Five particles with gravity: the lowest level of each permutation symmetry

Five particles of equal mass move in the three-dimensional continuum at zero total momentum, with H = Σpᵢ²/2m + Σv(rᵢⱼ) over 10 pairs and v(r) = −1/r. Units are ħ = m = 1. Functions of their positions are sorted by Young diagrams, from the symmetric [5] to the antisymmetric [1,1,1,1,1]. Bound the bottom E of the spectrum for each diagram. Which orderings follow?

Bounds and ranges are rounded outwards (lower ends down, upper ends up). Gaps come from the printed numbers.

Pairs. At zero total momentum H is the sum over pairs of ap² + v with a = 2/5 (Hall–Post), so an even pair is above that operator's lowest even level, and an odd pair above its lowest odd one (0 if there is none). These are at least −5/8 and −5/32. On average, even pairs outnumber odd ones by the diagram's content, Σ(column − row).
Stars. H is also half the sum, over each choice of a central particle, of the others moving independently around it in ap² + v with a = 1/4 (Lévy-Leblond). They must fill its levels as if each column of the diagram were one kind of fermion. Let Fₙ be the sum of the lowest n states; labels such as 1p count the levels within a partial wave. A column of length n then contributes [(5 − n)Fₙ + nFₙ₋₁]/2. The lowest states are at or above −1 (1s) and −1/4 (2s, 1p ×3).
diagram | content | even, odd pairs | pairs: E ≥
[5] | 10 | 10, 0 | −6.250
[4,1] | 5 | 7.5, 2.5 | −5.079
[3,2] | 2 | 6, 4 | −4.375
[3,1,1] | 0 | 5, 5 | −3.907
[2,2,1] | −2 | 4, 6 | −3.438
[2,1,1,1] | −5 | 2.5, 7.5 | −2.735
[1,1,1,1,1] | −10 | 0, 10 | −1.563
Stars beat pairs for none of these; for [1,1,1,1,1] they give 2.5 F₄ ≥ −4.375.

Upper bounds come from one determinant for each column, a product that has exactly that symmetry because the columns fill nested sets of oscillator orbitals, the lowest being exp(−r²/2s), filled in the order x, y, z, xx, xy, xz, yy, …. With Q quanta, their internal kinetic energy is (Q + 6)/2s, and their potential energy is a sum of Talmi integrals Iₖ, the means of v in the densities r²ᵏ exp(−r²/2s). As v is concave in r², any tangent α + λr² lies above it, and that solvable problem bounds E from the same side (envelope theory). The gap to the best lower bound is relative to the size of the lower bound.
diagram | Q | ⟨V⟩ | s | E ≤ | envelope: E ≤ | gap
[5] | 0 | 10I₀ | 0.565 | −5.305 | −2.777 | 15%
[4,1] | 1 | (15/2)I₀ + (5/2)I₁ | 0.916 | −3.820 | −2.040 | 25%
[3,2] | 2 | (23/4)I₀ + (7/2)I₁ + (3/4)I₂ | 1.4 | −2.863 | −1.562 | 35%
[3,1,1] | 2 | 5I₀ + 5I₁ | 1.45 | −2.763 | −1.562 | 29%
[2,2,1] | 3 | (7/2)I₀ + (11/2)I₁ + I₂ | 2.15 | −2.096 | −1.234 | 39%
[2,1,1,1] | 3 | (5/2)I₀ + (15/2)I₁ | 2.26 | −1.989 | −1.234 | 27%
[1,1,1,1,1] | 5 | (81/8)I₁ − (11/4)I₂ + (21/8)I₃ | 4.52 | −1.216 | −0.826 | 22%

What follows. The bounds order 15 of the 21 pairs of diagrams, through chains of these steps: [5] is below [4,1], [3,2] and [3,1,1]; [4,1] is below [2,2,1] and [2,1,1,1]; [3,2] and [3,1,1] are below [2,1,1,1]; [2,2,1] and [2,1,1,1] are below [1,1,1,1,1]. The step from [5] to [4,1] costs between 0.22 and 2.5.